A local energy with a node for a cosine potential between two walls

(a) A particle on 0 < θ < π, with ψ = 0 at both ends, has H = −d²/dθ² + V with V = −cos 2θ (ħ²/2m = 1). E₀ < E₁ < … are its levels. Bound the excited level E₁.
(b) As in (a), with V = −4 cos 2θ.

Bounds are rounded outwards (lower ones down, upper ones up). Gaps and percentages come from the rounded numbers as printed.

(a) Writing ψ = f(θ) sin θ turns H into −∇² + V on f, where ∇²f = f″ + 2f′ cot θ, with weight sin²θ, and V gains the constant 1. With c = cos θ ∈ [−1, 1] and the constant 1 included, V = 2 − 2c².

Let ξ = P exp(−∫W dθ) have one node in 0 < θ < π. States that vanish at ξ's node form a subspace of codimension one, on which Barta's argument works on each side, so E₁ ≥ inf U with U = Hξ/ξ = V + div W − W² + (2WP′ − ∇²P)/P and div W = W′ + 2W cot θ. W is chosen to cancel the pole, and primes mean d/dθ.

Take P = c and W = 0. Then
  2WP′ − ∇²P = 3c
  V + div W − W² = 2 − 2c²
  U = 5 − 2c²
  U − 3 = 2 − 2c² = 2(1 − c²) ≥ 0
so E₁ ≥ 3.

Take P = c and W = (c/3) sin θ. Then
  2WP′ − ∇²P = 2c³/3 + 7c/3 = (2c²/3 + 7/3)c
  V + div W − W² = c⁴/9 − 7c²/9 + 5/3
  U = c⁴/9 − c²/9 + 4
  U − 143/36 = c⁴/9 − c²/9 + 1/36 = (1/9)(c² − 1/2)² ≥ 0
so E₁ ≥ 143/36 > 3.9722.

Upper bound. The eigenvalues of H on any two-dimensional subspace, its Ritz values, lie above E₀ and E₁ in turn. Take φ = 1 and the orthogonal χ = c. Matrix elements are taken as (g, Hh) = ∫(g′h′ + Vgh). Averaging over the normalized measure, ⟨cⁿ⁺²⟩/⟨cⁿ⟩ = (n + 1)/(n + 4) and odd moments vanish, so ⟨c²⟩ = 1/4 and ⟨c⁴⟩ = 1/8. Then
  (φ, Hφ) = ⟨−2c² + 2⟩ = −1/2 + 2 = 3/2
  (φ, Hχ) = ⟨−2c³ + 2c⟩ = 0
  (χ, Hχ) = ⟨−2c⁴ + c² + 1⟩ = −1/4 + 1/4 + 1 = 1
  ‖χ‖² = ⟨c²⟩ = 1/4
The Ritz values solve (E − 3/2)(E − 4) = 0, so E₀ ≤ 3/2 = 1.5 and E₁ ≤ 4.

So 3.9722 ≤ E₁ ≤ 4.0000, a gap of 1.1% of the spacing E₁ − E₀ (2.51). Numerically (uncertified) E₁ ≈ 3.97919. On the same scale the lower bounds 3.0000 and 3.9722 miss it by 39% and 0.28%, and the upper by 0.83%.

(b) With c = cos θ ∈ [−1, 1] and the constant 1 included, V = 5 − 8c².

Take P = c and W = (4c/3) sin θ. Then
  2WP′ − ∇²P = 8c³/3 + c/3 = (8c²/3 + 1/3)c
  V + div W − W² = 16c⁴/9 − 40c²/9 + 11/3
  U = 16c⁴/9 − 16c²/9 + 4
  U − 32/9 = 16c⁴/9 − 16c²/9 + 4/9 = (16/9)(c² − 1/2)² ≥ 0
so E₁ ≥ 32/9 > 3.55.

Upper bound. Take φ = 1 and the orthogonal χ = c. Averaging over the normalized measure, ⟨cⁿ⁺²⟩/⟨cⁿ⟩ = (n + 1)/(n + 4) and odd moments vanish, so ⟨c²⟩ = 1/4 and ⟨c⁴⟩ = 1/8. Then
  (φ, Hφ) = ⟨−8c² + 5⟩ = −2 + 5 = 3
  (φ, Hχ) = ⟨−8c³ + 5c⟩ = 0
  (χ, Hχ) = ⟨−8c⁴ + 4c² + 1⟩ = −1 + 1 + 1 = 1
  ‖χ‖² = ⟨c²⟩ = 1/4
The Ritz values solve (E − 3)(E − 4) = 0, so E₀ ≤ 3 and E₁ ≤ 4.

So 3.55 ≤ E₁ ≤ 4.00, a gap of 35% of the spacing E₁ − E₀ (1.29). Numerically (uncertified) E₁ ≈ 3.672. On the same scale the lower bound misses it by 9.5%, and the upper by 25%.